Relaxation rate of a birth–death process with pairwise autocatalysis

A count n = 0, 1, 2, … rises by one at rate b(n) = 8 + 3n + 0.1n(n − 1) (inflow + division + pairwise autocatalysis) and falls by one at rate d(n) = 0.5n(n + 5) (recombination with an excess partner). Bound the generator's gap Δ, with no cut-off on n.

Bounds are rounded outwards (lower ones down, upper ones up), and the constant B in Hardy's inequality is rounded up. Percentages come from the printed bounds.

For any observable f, the differences f(n+1) − f(n) decay under a tridiagonal matrix whose row n is −d(n), a(n) = b(n) + d(n+1), −b(n+1). Constants drop out, so its lowest level is Δ. A positive trial vector with successive ratios v(n) gives Chen's Barta-type bound Δ ≥ inf κ(n), κ = a(n) − d(n)/v(n−1) − b(n+1)v(n).
With v = 1, κ = 0.8n, and runs 0, 0.8, 1.6, 2.4, 3.2, 4, …. Its least value is at n = 0, and gives no bound.

From π(n+1)/π(n) = b(n)/d(n+1), the equilibrium π runs 0.0331, 0.0884, 0.1388, 0.1643, 0.1607, 0.1362, 0.1032, 0.0713, 0.0455, 0.0272, 0.0153, 0.0082, 0.0042, 0.0020, …, with median 4. Hardy's inequality gives Δ ≥ 1/(4B), where B is the largest product of a tail's probability and the resistance Σ1/(πb) between it and the median. From the unrounded π, the largest on each side are 0.1215 × 1.882 for n ≤ 1 and 0.2785 × 0.5872 for n ≥ 6. So Δ ≥ 1/(4 × 0.229) ≥ 1.09.

To force κ ≥ x, take p(n) = b(n+1)v(n) from the pivots p(n) = a(n) − x − b(n)d(n)/p(n−1):
n | b | d | a | p at x = 3.2, rounded down | at 3.22, up
0 | 8 | 0 | 11 | 7.8 | 7.78
1 | 11 | 3 | 18 | 10.56 | 10.54
2 | 14.2 | 7 | 26.2 | 13.58 | 13.55
3 | 17.6 | 12 | 35.6 | 16.84 | 16.8
4 | 21.2 | 18 | 46.2 | 20.33 | 20.27
5 | 25 | 25 | 58 | 24.05 | 23.95
6 | 29 | 33 | 71 | 28 | 27.83
7 | 33.2 | 42 | 85.2 | 32.2 | 31.88
8 | 37.6 | 52 | 100.6 | 36.67 | 36.06
9 | 42.2 | 63 | 117.2 | 41.49 | 40.26
10 | 47 | 75 | 135 | 46.83 | 44.23
11 | 52 | 88 | 154 | 53.08 | 47.33
12 | 57.2 | 102 | 174.2 | 61.08 | 47.71
13 | 62.6 | 117 | 195.6 | 72.48 | 38.87
14 | 68.2 | 133 | 218.2 | – | −18.37
As p(13) ≥ b(14), continue with v = 1. Then κ(14 + j) − 3.2 ≥ 0.8j + 8 ≥ 0, so Δ ≥ 3.2. The pivot −18.37 shows that a finite block has a level at or below 3.22, so Δ ≤ 3.22.

The same two tests, with x optimized:
pivots kept | tail v | Δ ≥ | Δ ≤ | width over the best upper bound | seconds
3 | 1 | 1.20 | 6.19 | 155% | 0.03
6 | 1 | 2.53 | 4.12 | 50% | 0.03
9 | 1 | 3.09 | 3.45 | 11% | 0.03
12 | 1 | 3.198 | 3.252 | 1.7% | 0.03
15 | 1 | 3.2104 | 3.2161 | 0.18% | 0.03
18 | 1 | 3.21137 | 3.21183 | 0.014% | 0.03
21 | 1 | 3.21143 | 3.21147 | 0.0012% | 0.03

So 3.21143 ≤ Δ ≤ 3.21147, a width of 0.0012% of the upper bound. Hardy reaches 34% of that bound. The test function n has ⟨b⟩/Var n ≈ 22.8/6.16, about 1.15 times that bound (uncertified).